A nuclear rotor with a frozen quasiparticle at spin 33/2: bounds from sums of squares

A rigid core with rotational constants a_k = 6, 3, 1 carries a fixed angular momentum j = (0, 0, 11/2). Its energy is Σ a_k (S_k − j_k)², less the constant 30.25. On the 34 states of S = 33/2, with [S_x, S_y] = iS_z,
H = 6 S_x² + 3 S_y² + S_z² − 11 S_z.
Bound the lowest eigenvalue E.

Bounds are rounded outwards (lower ones down, upper ones up). Gaps and percentages come from the printed numbers, unless stated otherwise.

A coherent state along the unit vector n has ⟨S_x²⟩ = 264 n_x² + 8.25, so ⟨H⟩ = 1584 n_x² + 792 n_y² + 264 n_z² − 181.5 n_z + 82.5. At n = (0, 0, 1), E ≤ 165.00. At the unrounded minimum the curvatures of ⟨H⟩/S are 75.00 and 171.0, so harmonic fluctuations would lower its 165.000 by (√171.0 − √75.00)²/4, to 160.124 (uncertified). With m the projection on the unrounded best n, the states m = 31/2 and 29/2 lie 123 and 239 above m = 33/2, and |⟨33/2|H|29/2⟩| ≈ 34.5. Mixing m ≥ 29/2 gives E ≤ 160.129, m ≥ 25/2 gives E ≤ 159.843 and m ≥ 17/2 gives E ≤ 159.828.

Berezin–Lieb. H is an integral over coherent-state projectors, which resolve the identity, of a function found by S_x → 17.5 n_x and S_x² → 17.5·18 n_x² − 8.75. So E is at least that function's minimum on the sphere. The function is 1890 n_x² + 945 n_y² + 315 n_z² − 192.5 n_z − 87.5. Adding −220.5 (n² − 1) and completing squares, E ≥ −87.5 + 220.5 − 96.25²/94.5 ≥ 34.96.

Real squares. Adding −0.68 times the Casimir S_x² + S_y² + S_z² = 288.75 gives H − 196.35 = 5.32 S_x² + 2.32 S_y² + 0.32 S_z² − 11 S_z. Completing each square, E ≥ 196.35 − 5.5²/0.32 ≥ 101.81. Equality would need the sharp values S_x = 0, S_y = 0 and S_z ≈ 17.2, against ΔS_x ΔS_y ≥ |⟨S_z⟩|/2 ≈ 8.6.

Complex squares are positive too, and bring in the commutators:
A = 5.23 S_x + 3.415 iS_y, A†A = 27.3529 S_x² + 11.662225 S_y² − 17.86045 S_z,
B = 0.23 S_z − 3.7925, B†B = 0.0529 S_z² − 1.74455 S_z + 14.38305625.
With −0.77 times the Casimir,
H − 222.3375 = 5.23 S_x² + 2.23 S_y² + 0.23 S_z² − 11 S_z = A†A/5.23 + B†B/0.23 + r S_y² − 3.7925²/0.23,
where r = 2.23 − 3.415²/5.23 ≈ 0.00013 > 0. So E ≥ 222.3375 − 3.7925²/0.23 ≥ 159.802.

Diagonalization gives E ≤ 159.82723, which is about 5.17 below the best coherent state's 165.000. Gaps are shares of that 5.17. The ground state's unrounded moments give ⟨A†A/5.23⟩ ≈ 0.00013, ⟨B†B/0.23⟩ ≈ 0.023 and ⟨r S_y²⟩ ≈ 0.0016. The harmonic estimate is too high by 5.7%. The best sums of squares of polynomials of degree d in the spin give these bounds, beside the (uncertified) moments of their dual solutions. Each row has its own certificate, which isn't printed, so d = 1 can beat the rounded squares above.
d | operators | E ≥ | gap | ⟨S_x²⟩ | ⟨S_y²⟩ | ⟨S_z²⟩ | ⟨S_z⟩ | time
1 | 4 | 159.80436 | 0.44% | 5.37 | 12.60 | 270.78 | 16.46 | 20 ms
2 | 9 | 159.82722 | 0.00019% | 5.38 | 12.57 | 270.80 | 16.45 | 60 ms
exact | – | 159.82722 | – | 5.38 | 12.57 | 270.80 | 16.45 | –

For other spins, with the linear terms multiplied by S/16.5, the energy, that scale and each method's gap are below. The row S = 33/2 uses the figures above, and the others unrounded ones.
S | E ≤ | scale | Berezin–Lieb | real squares | d = 1 | d = 2
4 | 21.96 | 1.38 | 2372% | 1004% | 141% | 0.90%
8 | 54.75 | 2.58 | 2410% | 1084% | 0.54% | ≤0.01%
33/2 | 159.83 | 5.17 | 2415% | 1122% | 0.44% | 0.00019%
33 | 501.29 | 10.2 | 2412% | 1138% | 0.26% | ≤0.01%
66 | 1728.71 | 20.3 | 2410% | 1146% | 0.14% | ≤0.01%